Relaxation rate of a birth–death process with division

A count n = 0, 1, 2, … rises by one at rate b(n) = 16 + 0.5n (inflow + division) and falls by one at rate d(n) = 3n + 20n/(n² + 4) (decay + substrate-inhibited removal). Bound the generator's gap Δ, with no cut-off on n.

Bounds are rounded outwards (lower ones down, upper ones up), and the constant B in Hardy's inequality is rounded up. Percentages come from the printed bounds.

For any observable f, the differences f(n+1) − f(n) decay under a tridiagonal matrix whose row n is −d(n), a(n) = b(n) + d(n+1), −b(n+1). Constants drop out, so its lowest level is Δ. A positive trial vector with successive ratios v(n) gives Chen's Barta-type bound Δ ≥ inf κ(n), κ = a(n) − d(n)/v(n−1) − b(n+1)v(n).
With v = 1, κ = (5n⁴ + 10n³ + 5n² + 260)/[2(n² + 2n + 5)(n² + 4)], and runs 6.5, 3.5, 55/26, 49/26, 113/58, 119/58, …. Its least value is at n = 3, so Δ ≥ 49/26.

From π(n+1)/π(n) = b(n)/d(n+1), the equilibrium π runs 0.0294, 0.0672, 0.1009, 0.1259, 0.1377, 0.1344, 0.1184, 0.0951, 0.0704, 0.0484, 0.0311, 0.0188, 0.0107, 0.0058, 0.0030, …, with median 5. Hardy's inequality gives Δ ≥ 1/(4B), where B is the largest product of a tail's probability and the resistance Σ1/(πb) between it and the median. From the unrounded π, the largest on each side are 0.1975 × 1.440 for n ≤ 2 and 0.1909 × 1.386 for n ≥ 8. So Δ ≥ 1/(4 × 0.285) ≥ 0.877.

To force κ ≥ x, take p(n) = b(n+1)v(n) from the pivots p(n) = a(n) − x − b(n)d(n)/p(n−1). Long values of b, d and a are shown to five digits, but used unrounded:
n | b | d | a | p at x = 2.24, rounded down | at 2.26, up
0 | 16 | 0 | 23 | 20.76 | 20.74
1 | 16.5 | 7 | 27.5 | 19.69 | 19.68
2 | 17 | 11 | 398/13 | 18.87 | 18.86
3 | 17.5 | 177/13 | 33.5 | 18.63 | 18.61
4 | 18 | 16 | 1057/29 | 18.74 | 18.72
5 | 18.5 | 535/29 | 39.5 | 19.04 | 19.01
6 | 19 | 21 | 2260/53 | 19.44 | 19.4
7 | 19.5 | 1253/53 | 1559/34 | 19.89 | 19.83
8 | 20 | 448/17 | 835/17 | 20.37 | 20.28
9 | 20.5 | 495/17 | 1363/26 | 20.87 | 20.73
10 | 21 | 415/13 | 55.76 | 21.39 | 21.17
11 | 21.5 | 34.76 | 4375/74 | 21.94 | 21.56
12 | 22 | 1392/37 | 62.503 | 22.53 | 21.86
13 | 22.5 | 7007/173 | 65.9 | – | 21.96
14 | 23 | 43.4 | 69.310 | – | 21.6
15 | 23.5 | 46.310 | 1891/26 | – | 20.09
16 | 24 | 640/13 | 76.160 | – | 15.09
17 | 24.5 | 52.160 | 6527/82 | – | −7.349
As p(12) ≥ b(13), continue with v = 1. Then κ(13 + j) − 2.24 ≥ (13j⁴ + 702j³ + 13313j² + 103572j + 271800)/[50(j² + 26j + 173)(j² + 28j + 200)] ≥ 0, so Δ ≥ 2.24. The pivot −7.349 shows that a finite block has a level at or below 2.26, so Δ ≤ 2.26.

The same two tests, with x optimized:
pivots kept | tail v | Δ ≥ | Δ ≤ | width over the best upper bound | seconds
4 | 1 | 1.94 | 7.19 | 233% | 0.2
7 | 1 | 2.211 | 3.82 | 72% | 0.2
11 | 1 | 2.2430 | 2.56 | 14% | 0.2
14 | 1 | 2.2487 | 2.318 | 3.1% | 0.2
18 | 1 | 2.24992 | 2.2552 | 0.23% | 0.2
21 | 1 | 2.24998 | 2.25048 | 0.022% | 0.2
25 | 1 | 2.24998 | 2.25000 | <0.001% | 0.2

So 2.24998 ≤ Δ ≤ 2.25000, a width of under 0.001% of the upper bound. Hardy reaches 39% of that bound, and v = 1 reaches 84%. The test function n has ⟨b⟩/Var n ≈ 18.53/8.190, about 1.01 times that bound (uncertified).